A quantum Hall bilayer at total filling 2/3 of graphene's N = 1 Landau level, with softened Coulomb repulsion

Spin-polarized electrons, half in each of two infinite planes, are confined to graphene's N = 1 Landau level, at total filling ν = 2/3, with no tunnelling. Lengths are in magnetic lengths ℓ, and energies in e²/ℓ. The Coulomb law is softened over a length 0.6. The pair potential is v(r) = 1/√(r² + 0.36), with transform v̂(k) = 2π exp(−0.6k)/k. The level's form factor is F = 1 − (1/4)x, with x = k². Between the layers it is v_o = v(√(r² + d²)), for separations d = 0.5, 1 and 4. We bound ε, the least interaction energy per particle less the uniform mean field, in this projected model.

Bounds are rounded outwards: lower ones and their terms down, and upper ones (the trial states' energies) up. Gaps and percentages come from the printed numbers.

A particle has on average aₘ ≥ 0 partners of relative angular momentum m in its own layer, and bₘ ≥ 0 in the other. The guiding centres Rⱼ have three nonnegative structure factors s = ⟨|Σⱼσⱼ exp(ik·Rⱼ)|²⟩/N, averaged over angles. In s₊, σ = 1 and the mean density's peak is removed; in s₋, σ = ±1 by layer; and in sₓ, σ flips the layer. With [f] = ∫s f exp(−x/2) dx, x = k² and Laguerre's Lₘ(x),

aₘ = 2/3 − 2(−1)ᵐ + ([Lₘ]₊ + [Lₘ]₋)/2, bₘ = 2/3 + ([Lₘ]₊ − [Lₘ]₋)/2, [Lₘ]ₓ = (−1)ᵐ(2 − bₘ).

The last relation holds because swapping a pair's labels is, by the statistics, swapping its positions. Likewise aₘ = 0 for even m. With U_± = F²(v̂ ± v̂_o)/(8π), ε = ε₀ + ([U₊]₊ + [U₋]₋)/2, where ε₀ = −½∫(U₊ + U₋) exp(−x/2) dx = −0.31724, rounded down. Since s ≥ 0, any W ≤ U has [W] ≤ [U], and any Y ≥ 0 has [Y] ≥ 0. A certificate is a W whose moment the constraints bound from below. Interval arithmetic proves each inequality for all x > 0.

d = 0.5.
W₊ = 0.01262L₀ + 0.004575L₁ + 0.002145L₂ − 0.00001L₃ − 0.00033L₄ + 0.00019L₅ + 0.00024L₆ + 0.00009L₇ = 0.01952 − 0.010535x + 0.007525x²/2 − 0.00852x³/6 + 0.00737x⁴/24 − 0.00352x⁵/120 + 0.00087x⁶/720 − 0.00009x⁷/5040 ≤ U₊
W₋ = 0.01082L₀ + 0.004585L₁ + 0.001625L₂ + 0.00001L₃ − 0.00032L₄ − 0.00019L₅ − 0.00013L₆ = 0.0164 − 0.004855x − 0.004115x²/2 + 0.00577x³/6 − 0.00322x⁴/24 + 0.00097x⁵/120 − 0.00013x⁶/720 ≤ U₋
Y = 0.00001L₀ − 0.00001L₁ + 0.00002L₂ − 0.00002L₃ + 0.00001L₄ = 0.00001 − 0.00001x + 0.00002x²/2 − 0.00002x³/6 + 0.00001x⁴/24 ≥ 0

x | 0.5 | 1 | 1.4 | 2 | 3.9 | 4.9 | 7.5 | 8.8
U₊ | 0.3329 | 0.1416 | 0.0793 | 0.0336 | 0.00004 | 0.0025 | 0.0217 | 0.0324
W₊ | 0.0150 | 0.0116 | 0.0093 | 0.0062 | 0.00001 | 0.0009 | 0.0198 | 0.0322
U₋ | 0.0213 | 0.0128 | 0.0085 | 0.0043 | 7×10⁻⁶ | 0.0005 | 0.0053 | 0.0085
W₋ | 0.0136 | 0.0103 | 0.0077 | 0.0043 | −0.0012 | −0.0007 | 0.0051 | 0.0078
Y | 7×10⁻⁶ | 7×10⁻⁶ | 8×10⁻⁶ | 0.00001 | 0.00002 | 0.00005 | 0.0004 | 0.0009

So [W₊]₊ + [W₋]₋ − [Y]ₓ = 0.0347 − 0.03904ν + 0.00181b₀ + 0.00916a₁ + 0.00054b₂ + 0.00038b₅ + 0.00037b₆ + 0.00009a₇ + 0.00009b₇, and ε ≥ −0.31724 + 0.00433 = −0.31291.

d = 1.
W₊ = 0.03045L₀ + 0.01275L₁ + 0.0051L₂ + 0.00095L₃ = 0.04925 − 0.0258x + 0.00795x²/2 − 0.00095x³/6 ≤ U₊
W₋ = 0.02815L₀ + 0.01275L₁ + 0.0049L₂ + 0.00095L₃ = 0.04675 − 0.0254x + 0.00775x²/2 − 0.00095x³/6 ≤ U₋

x | 0.5 | 1 | 2.3 | 3.5 | 4 | 7 | 10 | 10.6
U₊ | 0.2958 | 0.1210 | 0.0171 | 0.0009 | 0 | 0.0133 | 0.0311 | 0.0343
W₊ | 0.0373 | 0.0273 | 0.0090 | 0.0009 | −0.0005 | 0.0091 | 0.0304 | 0.0338
U₋ | 0.0584 | 0.0334 | 0.0069 | 0.0004 | 0 | 0.0084 | 0.0222 | 0.0249
W₋ | 0.0350 | 0.0251 | 0.0069 | −0.0015 | −0.0030 | 0.0045 | 0.0219 | 0.0243

So [W₊]₊ + [W₋]₋ = 0.0824 − 0.0985ν + 0.0023b₀ + 0.0255a₁ + 0.0002b₂ + 0.0019a₃, and ε ≥ −0.31724 + 0.00836 = −0.30888.

d = 4.
W₊ = 0.0461L₀ + 0.02075L₁ + 0.00785L₂ + 0.0017L₃ = 0.0764 − 0.04155x + 0.01295x²/2 − 0.0017x³/6 ≤ U₊
W₋ = W₊ ≤ U₋
Y = 0.0001L₀ ≥ 0

x | 0.5 | 1 | 2.5 | 3.2 | 7 | 9.4 | 9.5 | 15
U₊ | 0.1926 | 0.0796 | 0.0086 | 0.0019 | 0.0109 | 0.0236 | 0.0241 | 0.0478
W₊ | 0.0572 | 0.0410 | 0.0086 | 0.0005 | 0.0056 | 0.0226 | 0.0231 | −0.0462
U₋ | 0.1616 | 0.0747 | 0.0086 | 0.0019 | 0.0109 | 0.0236 | 0.0241 | 0.0478
Y | 0.0001 | 0.0001 | 0.0001 | 0.0001 | 0.0001 | 0.0001 | 0.0001 | 0.0001

So [W₊]₊ + [W₋]₋ − [Y]ₓ = 0.1258 − 0.1528ν + 0.0001b₀ + 0.0415a₁ + 0.0034a₃, and ε ≥ −0.31724 + 0.01196 = −0.30528.

Upper bounds come from Hartree–Fock states. In a coherent one every electron is in the layers' even superposition, and in a staggered one each layer has its own shifted copy of the pattern.

State | d = 0.5 | d = 1 | d = 4
coherent uniform occupation | −0.2033 | −0.1892 | −0.1430
coherent stripes | −0.2736 (period 4.6) | −0.2560 (period 4.7) | −0.1952 (period 4.7)
coherent triangular Wigner crystal | −0.2844 (of holes) | −0.2659 (of holes) | −0.2023 (of holes)
coherent triangular crystal of 2-particle bubbles | −0.2735 (of holes) | −0.2567 (of holes) | −0.1962 (of holes)
coherent triangular crystal of 3-particle bubbles | −0.2573 (of holes) | −0.2423 (of holes) | −0.1870 (of holes)
staggered stripes | −0.2691 (period 7.9) | −0.2561 (period 5.5) | −0.2498 (period 4.6)
staggered triangular Wigner crystal | −0.2739 | −0.2733 | −0.2726
staggered square Wigner crystal | −0.2750 | −0.2732 | −0.2709
staggered square crystal of 2-particle bubbles | −0.2735 | −0.2639 | −0.2459

Optimized lower bounds follow, first from the pair constraints up to a given m, and last with one group of them left out.

Constraints | d = 0.5 | d = 1 | d = 4 | Time
s ≥ 0 alone | −0.3173 | −0.3173 | −0.3173 | –
m ≤ 1 | −0.3158 | −0.3142 | −0.3130 | 0.1 s
m ≤ 3 | −0.3136 | −0.3089 | −0.3051 | 0.1 s
m ≤ 5 | −0.3133 | −0.3086 | −0.3051 | 0.1 s
m ≤ 7 | −0.3128 | −0.3084 | −0.3051 | 0.2 s
m ≤ 11 | −0.3126 | −0.3081 | −0.3042 | 0.3 s
m ≤ 15 | −0.3125 | −0.3080 | −0.3037 | 0.5 s
m ≤ 19 | −0.3125 | −0.3080 | −0.3037 | 0.8 s
m ≤ 19 without the statistics' zeros | −0.3130 | −0.3085 | −0.3048 | –
m ≤ 18 without aₘ ≥ 0 | −0.3167 | −0.3161 | −0.3158 | –
m ≤ 19 without bₘ ≥ 0 | −0.3135 | −0.3088 | −0.3037 | –
m ≤ 19 without sₓ ≥ 0 | −0.3125 | −0.3080 | −0.3037 | –

With gaps relative to the best trial energy:
At d = 0.5, −0.3125 ≤ ε ≤ −0.2844 (9.9%).
At d = 1, −0.3080 ≤ ε ≤ −0.2733 (13%).
At d = 4, −0.3037 ≤ ε ≤ −0.2726 (11%).

The first amplitudes at the relaxations' optima are uncertified, and 0 means under 0.0005.

m | 0 | 1 | 2 | 3 | 4 | 5 | 6 | 7
pseudopotential Vₘ in a layer | 0.552 | 0.421 | 0.340 | 0.284 | 0.247 | 0.222 | 0.203 | 0.188
d = 0.5, Vₘ across | 0.515 | 0.402 | 0.329 | 0.278 | 0.244 | 0.220 | 0.201 | 0.187
d = 0.5, aₘ | 0 | 0 | 0 | 1.27 | 0 | 2.78 | 0 | 0.28
d = 0.5, bₘ | 0 | 1.43 | 0 | 3.02 | 0.22 | 0 | 0 | 0
d = 1, Vₘ across | 0.450 | 0.365 | 0.307 | 0.266 | 0.236 | 0.214 | 0.197 | 0.184
d = 1, aₘ | 0 | 0 | 0 | 0.46 | 0 | 4.95 | 0 | 0.40
d = 1, bₘ | 0 | 1.19 | 1.55 | 1.34 | 0.04 | 0 | 0 | 0
d = 4, Vₘ across | 0.216 | 0.201 | 0.188 | 0.177 | 0.168 | 0.160 | 0.153 | 0.146
d = 4, aₘ | 0 | 0 | 0 | 0.38 | 0 | 4.95 | 0 | 0.90
d = 4, bₘ | 0 | 1.26 | 2.22 | 0 | 0 | 0.11 | 0.003 | 0.30